The order of the low levels of Li₂H₂⁶⁺ (line, R = 2 bohr)

Two electrons move in the continuum around fixed nuclei: Li(1), Li(2), H(1) and H(2) lie on a line in that order, with spacing R, where R = 2. In atomic units Ĥ = h₁ + h₂ + 1/r₁₂, with h = −∇²/2 − 3/r_Li(1) − 3/r_Li(2) − 1/r_H(1) − 1/r_H(2). Energies omit the nuclear repulsion, 1/2 + 3/2 + 9/2 + 2·3/4 + 3/6 = 8.5. The point group is C∞v, of whose rotations about the z axis only multiples of 45° are used to sort the states. Levels are numbered 1¹Σ⁺, 2¹Σ⁺, … in each sector. How much of their order can be proved?

Bounds are rounded outwards (lower ones down, upper ones up). Gaps come from the printed numbers.

The states of h below −1.94 are counted by the eigenvalues above 1 of its Birman–Schwinger kernel. Expanding that in 1540 Sturmians, with a bound on the rest, shows that eigenvalue number 16 is at most 0.976, so there are only 15: 7×σ + 3×π + δ. Gaussian orbitals |i⟩ approximate those, and 5×σ + 2×π more allow for correlation. Bounds on their residuals prove h ≥ Σ eᵢ|i⟩⟨i| − 1.94(1 − P), where P projects on all 24. These are the main ones used below, with their radius about the centre of charge, their mean inverse distance from each kind of centre (which shows where they sit) and their e:

orbital | √⟨r²⟩ | ⟨1/r_Li(1)⟩ | ⟨1/r_Li(2)⟩ | ⟨1/r_H(1)⟩ | ⟨1/r_H(2)⟩ | e
1σ | 0.749 | 0.65 | 2.82 | 0.48 | 0.24 | −6.784
2σ | 1.98 | 2.84 | 0.70 | 0.27 | 0.17 | −6.411
3σ | 1.59 | 0.72 | 0.85 | 0.63 | 0.27 | −3.440
1π | 1.68 | 0.60 | 0.78 | 0.37 | 0.22 | −3.230
4σ | 1.9 | 0.51 | 0.85 | 0.78 | 0.32 | −3.179

Without repulsion a configuration has its bare energy, the sum of its e. A state with an electron outside P is only known to lie above −6.784 − 1.94 = −8.724, a ceiling on every bound from these orbitals. Bazley's projection restores part of the repulsion: by Cauchy–Schwarz, 1/r₁₂ is at least the operator that is (Q r₁₂ Q)⁻¹ on a set Q of configurations and 0 elsewhere, so that replacement lowers every level. Here Q holds all 576 products, and the true Ĥ in the same space gives upper bounds (28 s). Each gap is relative to the level's distance below the one-electron ion at −6.778.

level | leading configuration (uncertified) | its bare energy | lower | upper | gap
1¹Σ⁺ | 1σ 2σ 69% | −6.784 − 6.411 = −13.195 | −12.718 | −12.702 | 0.27%
1³Σ⁺ | 1σ 2σ over 99% | −6.784 − 6.411 = −13.195 | −12.684 | −12.671 | 0.22%
2¹Σ⁺ | (1σ)² 73% | −6.784 − 6.784 = −13.568 | −11.926 | −11.747 | 3.6%
3¹Σ⁺ | (2σ)² 89% | −6.411 − 6.411 = −12.822 | −11.301 | −11.131 | 3.9%
2³Σ⁺ | 1σ 3σ 71% | −6.784 − 3.440 = −10.224 | −9.589 | −9.569 | 0.72%
4¹Σ⁺ | 1σ 3σ 51% | −6.784 − 3.440 = −10.224 | −9.545 | −9.516 | 1.1%
3³Σ⁺ | 2σ 3σ 39% | −6.411 − 3.440 = −9.851 | −9.406 | −9.384 | 0.84%
1³Π | 1σ 1π 93% | −6.784 − 3.230 = −10.014 | −9.387 | −9.362 | 0.97%
5¹Σ⁺ | 2σ 3σ 42% | −6.411 − 3.440 = −9.851 | −9.375 | −9.347 | 1.1%
4³Σ⁺ | 1σ 4σ 68% | −6.784 − 3.179 = −9.963 | −9.353 | −9.331 | 0.86%
1¹Π | 1σ 1π 89% | −6.784 − 3.230 = −10.014 | −9.344 | −9.305 | 1.5%

The same calculation puts every other level at −9.260 or above, so exactly 5·1 + 1·2 + 4·3 + 1·6 = 25 states lie lower, counting each level's spin and spatial degeneracy. The proved order is 1¹Σ⁺ < 1³Σ⁺ < 2¹Σ⁺ < 3¹Σ⁺ < 2³Σ⁺ < 4¹Σ⁺ < {3³Σ⁺, 1³Π, 5¹Σ⁺, 4³Σ⁺, 1¹Π}, with chains of overlapping enclosures in braces. Within braces, 3³Σ⁺ lies below 5¹Σ⁺ and 4³Σ⁺; 1³Π lies below 4³Σ⁺ and 1¹Π; 5¹Σ⁺ lies below 1¹Π. Repulsion puts 1³Σ⁺ below 2¹Σ⁺, although 1σ 2σ starts 0.373 above (1σ)².

Separate Temple–Lehmann bounds with correlated Gaussians narrow 1¹Σ⁺ to [−12.703301, −12.7032684], 1³Σ⁺ to [−12.67227906, −12.67227032], 2¹Σ⁺ to [−11.761100, −11.761050], 3¹Σ⁺ to [−11.14578, −11.14566] and 1³Π to [−9.37052, −9.36704]. That sharpens the order to 1¹Σ⁺ < 1³Σ⁺ < 2¹Σ⁺ < 3¹Σ⁺ < 2³Σ⁺ < 4¹Σ⁺ < 3³Σ⁺ < {5¹Σ⁺, 1³Π, 4³Σ⁺, 1¹Π}. Within braces, 5¹Σ⁺ lies below 1¹Π; 1³Π lies below 4³Σ⁺ and 1¹Π.

Where one configuration makes up at least half of both a triplet and a singlet of the same symmetry, the best of these enclosures test Hund's rule. The means are those of the pure configuration in each spin:

configuration | levels | ⟨r₁₂⟩ | ⟨1/r₁₂⟩ | singlet − triplet | lower level
1σ 2σ | 1³Σ⁺, 1¹Σ⁺ | 2.05, 1.72 | 0.518, 0.856 | [−0.03103068, −0.03098934] | singlet
1σ 3σ | 2³Σ⁺, 4¹Σ⁺ | 1.64, 1.54 | 0.732, 0.883 | [0.024, 0.073] | triplet
1σ 1π | 1³Π, 1¹Π | 1.70, 1.60 | 0.698, 0.810 | [0.02304, 0.06552] | triplet